Bosons with density-assisted hopping on the triangular bilayer at filling 1/2

Each site of the infinite triangular bilayer (one layer directly above the other) holds any number of bosons, n = b†b. A site has 6 in-plane bonds and 1 interlayer bond.
H = −Σ_in-plane K_ij − Σ_interlayer K_ij + Σ u_i, with K_ij = b_i†b_j + (2/3)b_i†(n_i + n_j)b_j + h.c. and u = 30n(n − 1).
Bound e, the lowest energy per site at mean density ⟨n⟩ = 1/2.

Bounds and percentage ranges are rounded outwards (lower ends down, upper ends up), and the tail's coefficients down. Gaps and other percentages come from the printed numbers.

Anderson's bound writes H as a sum of overlapping cluster Hamiltonians h, each at least its lowest level. A chemical potential handles the density: replacing u by v = u + n shifts e by 0.5. Each h conserves N = Σ n, so small N can be diagonalized (levels at or near the minimum are rounded down, to certified floors). For the tail of large N, h is bounded by a sum of one-site floors, since K_ij ≤ κ_i + κ_j with κ = (1/3)n + (4/3)n².
An in-plane bond has h = −K₁₂ + (1/7)(v₁ + v₂). On |1, 1⟩, |2, 0⟩ (symmetrized) it is [2/7, −10/3; −10/3, 62/7]. For N = 0…2 the lowest levels are 0, −0.8572, −0.858. For whole n the floor is (62/21)n² − (94/21)n ≥ 5n − 50/7 on each end, so h ≥ 5N − 100/7, which is at least 0.7142 from N = 3 on.
An interlayer bond has the same h as an in-plane bond.
So e ≥ −0.5 + 3 × (−0.858) + 1/2 × (−0.858) ≥ −3.503.

For the star of bonds around a site, let h be 0.5u + 1.56n at the centre, plus the mean of 0.43u + 1.33n − 3K over its 6 in-plane neighbours, plus 0.07u + 0.22n − 0.5K for its interlayer neighbour. For N = 0…7 the lowest levels are 0, −0.592, −0.932, −1.112, −1.1529, −1.055, −0.797, −0.327, and none is below 0.571 from there to N = 11. For whole n the floor is (31/3)n² − 14.607n ≥ 2n − 6.2737 on the centre, (89/60)n² − 2.095n ≥ 2n − 2.6117 on each of 6 tips and (43/30)n² − (307/150)n ≥ 2n − 196/75 on one tip, so h ≥ 2N − 24.558, which is at least −0.558 from N = 12 on. The stars add up to H with u replaced by u + 3.11n, so e ≥ −1.555 − 1.1529 ≥ −2.708.

Trial states bound e from above. The best Gutzwiller product of one-site states that was found has probabilities P(0), P(1), … ≈ 0.512, 0.476, 0.012, <0.001, … with |⟨b⟩| = 0.60. From its unrounded amplitudes, on-site energy 0.745 and hopping −3.169 give e ≤ −2.424. Products of clusters of 2 sites, holding all the interlayer bonds, give −2.432. Those of 3 sites, holding 1/3 of the in-plane bonds, give −2.442. Those of 4 sites, holding 5/12 of the in-plane bonds, give −2.448.

In the table, a cluster's bonds first have equal weights within a class, each with its share of its ends. Then each u, n and bond gets its own weight. The chemical potential is optimized for every entry. Sectors up to the listed N (lower for a row's smaller clusters) are certified one by one, on symmetric states, which hold the lowest level by Perron–Frobenius. A star's rim is the bonds among its tips. Gaps from the reweighted bounds to −2.448 are relative to T = 3.17, the size of the hopping energy in the cluster product.
clusters | sites | N ≤ | states in the largest sector | e ≥ (equal) | e ≥ (reweighted) | gap | seconds
bonds | 2, 2 | 24 | 13 | −3.501 | −3.501 | 33% | 0.2
triangles + interlayer bonds | 3, 2 | 5 | 5 | −3.049 | −3.009 | 18% | 0.05
two triangles on one bond + interlayer bonds | 4, 2 | 6 | 30 | −3.046 | −3.002 | 17% | 0.1
stars | 8 | 11 | 567 | −2.708 | −2.708 | 8.2% | 0.3
stars with their rims | 8 | 11 | 3127 | −2.730 | −2.707 | 8.2% | 1

Once averaged over the lattice's symmetries, a state has the same ⟨n⟩, ⟨u⟩ and ⟨K⟩ throughout each class, and reweighting exploits that. The optimum of the equally weighted stars with their rims has these uncertified averages:
part | averages | its best share of the class's u or K
α: 1 site of degree 7 | ⟨n⟩ = 0.50, ⟨u⟩ = 0.637 | 0.46
β: 6 sites of degree 3 | ⟨n⟩ = 0.50, ⟨u⟩ = 0.601 | 0.47
γ: 1 site of degree 1 | ⟨n⟩ = 0.50, ⟨u⟩ = 0.579 | 0.07
6 in-plane bonds α–β | ⟨K⟩ = 0.93 | 0.90
1 interlayer bond α–γ | ⟨K⟩ = 0.98 | 1.00
6 in-plane bonds β–β | ⟨K⟩ = 0.97 | 0.10
After reweighting, ⟨u⟩ = 0.635 on sites, ⟨K⟩ = 0.95 on in-plane bonds and ⟨K⟩ = 0.96 on interlayer bonds. Leaving the weights of n, of u or of the bonds unoptimized gives −2.717, −2.726 or −2.730. With all weights free, also making equivalent sites agree on every P(n) up to n = 4 gives −2.706. At the reweighted optimum (−2.707) the 8-site cluster has N = 4, and P(n) ≈ 0.511, 0.479, 0.010, <0.001, … on a site of degree 7, against 0.512, 0.476, 0.012, <0.001, … in the cluster product. Thus −2.706 ≤ e ≤ −2.448, and the Gutzwiller bound is too high by 0.75% to 8.9% of T.

With the hopping scaled by s, using reweighted stars with their rims:
s | e ≥ | Gutzwiller e ≤ | its largest |⟨b⟩|
1/4 | −0.549 | −0.474 | 0.53
1/2 | −1.187 | −1.031 | 0.55
3/4 | −1.908 | −1.679 | 0.58
5/4 | −3.576 | −3.263 | 0.62
As e is concave in s, the true hopping energy at s = 1 is at least (−3.576 + 2.448)/0.25 = −4.512 and at most (−2.448 + 0.549)/0.75 = −2.532.